Bounds on the magnetization curve of the mixed-spin (1/2, 1) Heisenberg antiferromagnet on a bond-depleted dice lattice, J = (1, 1, 1/2)

Spins 1/2 (A and D sites) and 1 (B and C sites) sit on an infinite dice lattice with 1/4 of its bonds removed. Its 2D cell has twelve sites (A, B1 to B3, C1, C2, D1 to D6), and C2(0,1) is C2 shifted by (0,1) cells. Each cell's 18 bonds form three symmetry classes:
class 1, J₁ = 1: B1–C1, B1–C2(0,1), B2–C1, B2–C2, B3–C1(1,−1), B3–C2 (making a connected net)
class 2, J₂ = 1: A–D1, A–D2, A–D3, A–D4, A–D5, A–D6 (making six-arm stars)
class 3, J₃ = 1/2: B1–D1, B1–D2, B2–D3(−1,0), B2–D5(−1,0), B3–D4, B3–D6 (making three-site paths)
H = Σ J Sᵢ·Sⱼ − h Σ Sᶻᵢ counts each bond once, with ħ = 1. Bound the ground-state energy per site e at every h ≥ 0, and the field h* at which all spins become polarized.

Decimal bounds and ranges are rounded outwards (lower ends down, upper ends up). Gaps come from the rounded bounds.

Let c₁, c₂, c₃ be the mean of ⟨S·S⟩ over each class, and m that of ⟨Sᶻ⟩, which by site letter is m = (1/12)m(A) + (1/4)m(B) + (1/6)m(C) + (1/2)m(D). Then e = (1/2)c₁ + (1/2)c₂ + (1/4)c₃ − hm. A piece with total spin T has Tᶻ ≤ T, so any rising line under its levels, plotted against T, is an operator inequality in Tᶻ. Averaged over the piece's symmetry copies, it holds for these means in any state. S₁, S₂, … are a piece's spins as listed, and a sum of spins shares its letter with its quantum number.

The bond B1–C1 has levels −2, −1, 1 at T = 0, 1, 2, so c₁ ≥ max[−2, m(B) + m(C) − 2, 2m(B) + 2m(C) − 3].
The bond A–D1 has levels −3/4, 1/4 at T = 0, 1, so c₂ ≥ max[−3/4, m(A) + m(D) − 3/4].
The bond D1–B1 has levels −1, 1/2 at T = 1/2, 3/2, so c₃ ≥ max[−1, (3/2)m(B) + (3/2)m(D) − 7/4].
(a) On the six-arm star {A, D1, D2, D3, D4, D5, D6}, K = S₂+…+S₇ and T = S₁+K give S₁·K = (1/2)T(T+1) − (1/2)K(K+1) − 3/8. Its lowest level for each T is −1, −3/2, −2, 3/2 at T = 1/2, 3/2, 5/2, 7/2, and Tᶻ averages to m(A) + 6m(D). So
  6c₂ ≥ max[−2, (7/2)m(A) + 21m(D) − 43/4].
(b) On the three-arm star {C1, B1, B2, B3(−1,1)}, K = S₂+S₃+S₄ and T = S₁+K give S₁·K = (1/2)T(T+1) − (1/2)K(K+1) − 1. Its lowest level for each T is −2, −3, −4, −1, 3 at T = 0, 1, 2, 3, 4, and Tᶻ averages to 3m(B) + m(C). So
  3c₁ ≥ max[−4, 9m(B) + 3m(C) − 10, 12m(B) + 4m(C) − 13].
(c) On the two-arm star {B1, D1, D2}, K = S₂+S₃ and T = S₁+K give S₁·K = (1/2)T(T+1) − (1/2)K(K+1) − 1. Its lowest level for each T is −2, −1, 1 at T = 0, 1, 2, and Tᶻ averages to m(B) + 2m(D). So
  2c₃ ≥ max[−2, m(B) + 2m(D) − 2, 2m(B) + 4m(D) − 3].

Minimizing e under these, with c₁ ≤ 1, c₂ ≤ 1/4, c₃ ≤ 1/2, |m(A)| ≤ 1/2, |m(B)| ≤ 1, |m(C)| ≤ 1 and |m(D)| ≤ 1/2, gives a broken line:
h | optimal c₁, c₂, c₃ | optimal m(A), m(B), m(C), m(D) | e ≥
0 to 3/5 | −4/3, −1/3, −1 | 1/4, −1/3, 1, 1/6 | −13/12 − (3/16)h
3/5 to 3/2 | −4/3, −1/3, −3/4 | 0, −1/3, 1, 5/12 | −49/48 − (7/24)h
3/2 to 3 | −4/3, −1/3, −1/2 | 0, 1/6, 1/2, 5/12 | −23/24 − (1/3)h
3 to 4 | −1, −1/3, 0 | 0, 2/3, 1/3, 5/12 | −2/3 − (31/72)h
4 to 27/5 | −1, 1/4, 1/6 | 1/2, 2/3, 1/3, 1/2 | −1/3 − (37/72)h
27/5 to 17/3 | −1/3, 1/4, 1/3 | 1/2, 5/6, 1/2, 1/2 | 1/24 − (7/12)h
above 17/3 | 1, 1/4, 1/2 | 1/2, 1, 1, 1/2 | 3/4 − (17/24)h
As e is concave in h, and its slope is at least −17/24, only the corners need proof, each by a positive combination of the inequalities. For example:
  h = 0: e = (1/4)c₃ + (1/2)c₂ + (1/2)c₁ ≥ −1/4 − 1/6 − 2/3 = −13/12
  h = 3: e = (1/2)(c₁ − m(B) − m(C)) + (1/10)(c₂ − m(A) − m(D)) + (1/7)c₂ + (3/140)(12c₂ − 7m(A) − 42m(D)) + (1/4)(c₃ − m(B) − 2m(D)) ≥ −1 − 3/40 − 1/21 − 129/280 − 3/8 = −47/24
  h = 17/3: e = (5/3)(−m(D)) + (5/12)(c₁ − 2m(B) − 2m(C)) + (13/30)(c₂ − m(A) − m(D)) + (1/180)(12c₂ − 7m(A) − 42m(D)) + (1/36)(3c₁ − 12m(B) − 4m(C)) + (1/4)(c₃ − m(B) − 2m(D)) ≥ −5/6 − 5/4 − 13/40 − 43/360 − 13/36 − 3/8 = −235/72

Trial states give upper bounds. In the cone state the spins have azimuth 0° at A, 0° at B1, 0° at B2, 0° at B3, 180° at C1, 180° at C2, 180° at D1, 180° at D2, 180° at D3, 180° at D4, 180° at D5, 180° at D6 in every cell, and one polar angle θ. So e ≤ −(3/4) sin²θ + (3/4) cos²θ − (17/24)h cos θ, which is least at cos θ = (17/72)h, up to 1.
State 1 has all spins up: c₁ = 1, c₂ = 1/4, c₃ = 1/2 and m = 17/24, so e ≤ 3/4 − (17/24)h.

The pieces are added one at a time below. Gaps are relative to 0.750, the size of the trial energy at h = 0. The last column is what the inequalities allow once e is at most the trial energy, before that is rounded.
h | e ≥ from bonds | with (a) | with (b) | with (c) | e ≤ | gap | m over its saturated value
0 | −1.625 | −1.417 | −1.084 | −1.084 | −0.750 (cone) | 45% | ≤ 0.57
1 | −1.834 | −1.632 | −1.410 | −1.313 | −0.833 (cone) | 64% | ≤ 0.73
2 | −2.042 | −1.848 | −1.737 | −1.625 | −1.084 (cone) | 72% | ≤ 0.84
3 | −2.250 | −2.063 | −2.063 | −1.959 | −1.502 (cone) | 61% | 0.19 to 0.94
4 | −2.625 | −2.459 | −2.459 | −2.389 | −2.087 (cone) | 40% | 0.37 to 1.00
5 | −3.042 | −2.959 | −2.945 | −2.903 | −2.791 (state 1) | 15% | 0.58 to 1.00

Above h = 17/3 the lower bound equals the polarized state's energy, so h* ≤ 17/3. The cone is lower than that state up to h = 72/17. Small tilts εu, with u = −1, −6, −6, −6, 8, 8, 1, 1, 1, 1, 1, 1 on A, B1, B2, B3, C1, C2, D1, D2, D3, D4, D5, D6, do better. As Σ(uᵢ − uⱼ)² is 1176, 24 and 294 by class, they change a cell's energy by ε²/2 times hΣSᵢuᵢ² − ΣJSᵢSⱼ(uᵢ − uⱼ)² = (479/2)h − 2511/2, which is negative for h < 2511/479. So 5.242 ≤ h* ≤ 5.667.